Density-matrix bounds for triplet diaminocarbene (H₂NCNH₂) as the C–N1 bond stretches, (6e, 6o)

The model geometry, chosen for the triplet, is C2, with these bond lengths in Å: each C–N 1.38; N1–H1, N2–H4 1.02; N1–H2, N2–H3 1.01. Angles: N2–C–N1 124°, H1–N1–C 117°, H2–N1–C 115°. Dihedrals: N2–C–N1–H1 −80°, H2–N1–C–N2 147°. From there C–N1 is set to r = 1.38, 1.7, 2, 2.3, 2.8 and 3.5 Å, the pieces moving rigidly. At each point H is the Coulomb Hamiltonian of 6 electrons in the 6 natural orbitals of a triplet CASSCF/cc-pVDZ solution, with 9 inner orbitals kept full. This finite model is defined by its integrals in double precision, and its lower bounds say nothing about the continuum.

Orbitals at 1.38 Å (main atomic weights):
1: σ(C–N1); N1 2p 46%, C 2p 24%
2: σ(N1–H2); N1 2p 56%, H2 1s 35%
3: on C; C 2p 57%, C 2s 24%
4: on C; C 2p 83%
5: σ*(N1–H2); H2 1s 54%, N1 2p 22%
6: σ*(C–N1); C 2p 35%, N1 2p 28%, non-valence 10%

E(r) is H's lowest triplet eigenvalue, in millihartree (mEh) from −148.997 hartree. The correlation energy will mean its depth below Φ, the high-spin determinant of these orbitals with most weight in that state. How do the lower bounds hold up along this path, and what do they prove about its shape?

Energy bounds are rounded outwards (lower ones down, upper ones up). The gaps and percentages that follow come from the printed numbers, and are rounded up where marked ≤.

⟨H⟩ is linear in the one- and two-electron density matrices (the moments), so its minimum under conditions that every state obeys is a lower bound, here certified in interval arithmetic. The minimizing moments are called the optimum. With annihilators a, occupations n = a†a and their total N, ⟨B†B⟩ ≥ 0 for any linear combination B of monomials aa (D), a†a† (Q) or a†a (G). For aaa (T1) or a†aa (T2), the three-electron terms cancel in ⟨B†B + BB†⟩ ≥ 0. With S_z = S = 1, the sum rules are ⟨X(N↑ − 4)⟩ = ⟨X(N↓ − 2)⟩ = ⟨XS₊⟩ = 0 for X = 1 or a†a.

Full CI gives the trial state Ψ, which is numerically exact, so the gaps below are the lower bounds' own slack.
r | natural occupations | weight of Φ | correlation energy | E ≤
1.38 Å | 1.98 1.98 1.00 1.00 0.02 0.01 | 0.98 | 39.9 | −40.291
1.7 Å | 1.98 1.96 1.00 1.00 0.04 0.02 | 0.97 | 51.8 | −7.595
2 Å | 1.98 1.92 1.01 1.00 0.08 0.02 | 0.93 | 66.8 | 36.462
2.3 Å | 1.98 1.96 1.00 1.00 0.04 0.02 | 0.96 | 38.1 | 42.029
2.8 Å | 1.98 1.96 1.00 1.00 0.04 0.02 | 0.97 | 36.9 | 30.397
3.5 Å | 1.98 1.96 1.00 1.00 0.04 0.02 | 0.97 | 36.9 | 26.070

Lower bounds, with each gap as a share of the correlation energy:
r | DQ | DQG | DQG+T1 | DQG+T1+T2
1.38 Å | −103.4 (158%) | −41.533 (3.1%) | −40.441 (0.38%) | −40.308 (0.043%)
1.7 Å | −91.9 (163%) | −9.282 (3.3%) | −7.824 (0.44%) | −7.620 (0.048%)
2 Å | −134.0 (255%) | 34.35 (3.2%) | 36.246 (0.32%) | 36.438 (0.036%)
2.3 Å | −237 (732%) | 41.219 (2.1%) | 41.988 (0.11%) | 42.025 (0.010%)
2.8 Å | −362 (1063%) | 30.286 (0.30%) | 30.389 (0.022%) | 30.395 (≤ 0.0055%)
3.5 Å | −478 (1366%) | 26.046 (0.065%) | 26.068 (≤ 0.0055%) | 26.069 (≤ 0.0028%)
mean seconds | 0.4 | 0.8 | 1.3 | 9.0

Next is the DQG optimum, uncertified. An eigenvalue is the least value of a condition's mean square over B with coefficients of norm 1 (– if above −10⁻⁵).
r | DQG gap | largest difference from Ψ's occupations | T1 eigenvalue | T2 eigenvalue | gap closed by T1
1.38 Å | 1.242 | 0.0010 | −0.0013 | −0.0021 | 88%
1.7 Å | 1.687 | 0.0016 | −0.0021 | −0.0037 | 86%
2 Å | 2.112 | 0.0022 | −0.0031 | −0.0050 | 90%
2.3 Å | 0.810 | 0.0023 | −0.0019 | −0.0030 | 95%
2.8 Å | 0.111 | 0.0004 | −0.00083 | −0.0015 | 93%
3.5 Å | 0.024 | 0.0001 | −0.00037 | −0.0011 | 92%

At 1.38 Å, Ψ has the leading weights |221100⟩ 0.982, |201120⟩ 0.0068, |021102⟩ 0.0034 (digits are occupations of that point's natural orbitals, in order). The DQG optimum violates T1, for example on orbitals 1 [σ(C–N1)], 2 [σ(N1–H2)], 5 [σ*(N1–H2)] and 6 [σ*(C–N1)]. Take B₁ = a₆↓a₂↓a₂↑, B₂ = a₆↑a₂↓a₁↓ and B₃ = a₅↓a₂↓a₂↑ (braces are anticommutators).
rounded mean of | Ψ | DQG
{B₁†, B₁} = n₂↑n₂↓n₆↓ + (1−n₂↑)(1−n₂↓)(1−n₆↓) = 1 − n₂↑ − n₂↓ − n₆↓ + n₂↑n₂↓ + n₂↑n₆↓ + n₂↓n₆↓ | 0.01145 | 0.01114
{B₂†, B₂} = n₁↓n₂↓n₆↑ + (1−n₁↓)(1−n₂↓)(1−n₆↑) | 0.00097 | 0.00120
{B₃†, B₃} = n₂↑n₂↓n₅↓ + (1−n₂↑)(1−n₂↓)(1−n₅↓) | 0.00103 | 0.00093
{B₁†, B₂} = [n₂↓ + (1−n₂↓)]a†₂↑a†₆↓a₆↑a₁↓ = a†₂↑a†₆↓a₆↑a₁↓ | 0.00061 | 0.00052
{B₁†, B₃} = [n₂↑n₂↓ − (1−n₂↑)(1−n₂↓)]a†₆↓a₅↓ = −(1 − n₂↑ − n₂↓)a†₆↓a₅↓ | 0.00300 | 0.00302
{B₂†, B₃} = [n₂↓ + (1−n₂↓)]a†₁↓a†₆↑a₅↓a₂↑ = a†₁↓a†₆↑a₅↓a₂↑ | 0.00049 | 0.00111
For B = B₁ + 2B₂ − 3B₃, the last column gives ⟨B†B + BB†⟩ = 0.01114 + 4×0.00120 + 9×0.00093 + 4×0.00052 − 6×0.00302 − 12×0.00111 = −0.00505, against 0.00316 in Ψ. Alone, this 3×3 block gives E ≥ −41.504, closing 2.3% of the gap.

That optimum also violates T2, for example on orbitals 1 [σ(C–N1)], 2 [σ(N1–H2)], 5 [σ*(N1–H2)] and 6 [σ*(C–N1)]. Take B₁ = a†₁↓a₆↑a₂↑, B₂ = a†₁↓a₅↑a₂↑ and B₃ = a†₅↓a₆↑a₅↑.
rounded mean of | Ψ | DQG
{B₁†, B₁} = (1−n₁↓)n₂↑n₆↑ + n₁↓(1−n₂↑)(1−n₆↑) = n₁↓ − n₁↓n₂↑ − n₁↓n₆↑ + n₂↑n₆↑ | 0.01303 | 0.01217
{B₂†, B₂} = (1−n₁↓)n₂↑n₅↑ + n₁↓(1−n₂↑)(1−n₅↑) | 0.00116 | 0.00120
{B₃†, B₃} = n₅↑(1−n₅↓)n₆↑ + (1−n₅↑)n₅↓(1−n₆↑) | 0.00078 | 0.00111
{B₁†, B₂} = [(1−n₁↓)n₂↑ − n₁↓(1−n₂↑)]a†₆↑a₅↑ = −(n₁↓ − n₂↑)a†₆↑a₅↑ | 0.00341 | 0.00352
{B₁†, B₃} = [n₆↑ + (1−n₆↑)]a†₂↑a†₅↓a₅↑a₁↓ = a†₂↑a†₅↓a₅↑a₁↓ | −0.00067 | −0.00060
{B₂†, B₃} = −[n₅↑ + (1−n₅↑)]a†₂↑a†₅↓a₆↑a₁↓ = −a†₂↑a†₅↓a₆↑a₁↓ | −0.00049 | −0.00111
For B = B₁ − 3B₂ − 2B₃, the last column gives ⟨B†B + BB†⟩ = 0.01217 + 9×0.00120 + 4×0.00111 − 6×0.00352 + 4×0.00060 − 12×0.00111 = −0.00463, against 0.00293 in Ψ. Alone, this 3×3 block gives E ≥ −41.515, closing 1.4% of the gap.

At 2 Å, where the DQG gap is largest in mEh, Ψ has the leading weights |221100⟩ 0.926, |211110⟩ 0.016, |201120⟩ 0.013. The DQG optimum violates T1, for example on orbitals 1 [σ(N1–H2)], 2 [σ(C–N1)], 5 [σ*(C–N1)] and 6 [σ*(N1–H2)]. Take B₁ = a₅↑a₁↓a₁↑ and B₂ = a₆↑a₂↓a₁↑.
rounded mean of | Ψ | DQG
{B₁†, B₁} = n₁↑n₁↓n₅↑ + (1−n₁↑)(1−n₁↓)(1−n₅↑) = 1 − n₁↑ − n₁↓ − n₅↑ + n₁↑n₁↓ + n₁↑n₅↑ + n₁↓n₅↑ | 0.0653 | 0.0635
{B₂†, B₂} = n₁↑n₂↓n₆↑ + (1−n₁↑)(1−n₂↓)(1−n₆↑) | 0.0008 | 0.0002
{B₁†, B₂} = [n₁↑ + (1−n₁↑)]a†₁↓a†₅↑a₆↑a₂↓ = a†₁↓a†₅↑a₆↑a₂↓ | 0.0058 | 0.0081
In the last column the cross term's size exceeds the Cauchy–Schwarz limit √(0.0635×0.0002) = 0.0036. For B = B₁ − 6B₂, ⟨B†B + BB†⟩ = 0.0635 + 36×0.0002 − 12×0.0081 = −0.0265, against 0.0245 in Ψ. Alone, this 2×2 block gives E ≥ 34.41, closing 2.8% of the gap.

That optimum also violates T2, for example on orbitals 1 [σ(N1–H2)], 2 [σ(C–N1)], 5 [σ*(C–N1)] and 6 [σ*(N1–H2)]. Take B₁ = a†₁↑a₂↓a₁↓ and B₂ = a†₅↑a₆↓a₁↓.
rounded mean of | Ψ | DQG
{B₁†, B₁} = (1−n₁↑)n₁↓n₂↓ + n₁↑(1−n₁↓)(1−n₂↓) = n₁↑ − n₁↑n₁↓ − n₁↑n₂↓ + n₁↓n₂↓ | 0.0008 | 0.0004
{B₂†, B₂} = n₁↓(1−n₅↑)n₆↓ + (1−n₁↓)n₅↑(1−n₆↓) | 0.0003 | 0.0002
{B₁†, B₂} = [n₁↓ + (1−n₁↓)]a†₂↓a†₅↑a₆↓a₁↑ = a†₂↓a†₅↑a₆↓a₁↑ | −0.0002 | −0.0011
In the last column the cross term's size exceeds the Cauchy–Schwarz limit √(0.0004×0.0002) = 0.0003. For B = B₁ + B₂, ⟨B†B + BB†⟩ = 0.0004 + 0.0002 − 2×0.0011 = −0.0016, against 0.0007 in Ψ. Alone, this 2×2 block gives E ≥ 34.38, closing 1.4% of the gap.

One point's lower bound and another's upper bound enclose E(3.5 Å) − E(1.38 Å), which the trial energies put at 66.361.
conditions | at least | at most | width over that
DQG | 26.046 − (−40.291) = 66.337 | 26.070 − (−41.533) = 67.603 | 1.9%
DQG+T1 | 26.068 − (−40.291) = 66.359 | 26.070 − (−40.441) = 66.511 | 0.23%
DQG+T1+T2 | 26.069 − (−40.291) = 66.36 | 26.070 − (−40.308) = 66.378 | 0.027%
DQG proves that 1.38 Å is the lowest of these points in this orbital space, whereas DQ cannot rule out 1.7 Å, 2 Å, 2.3 Å, 2.8 Å or 3.5 Å.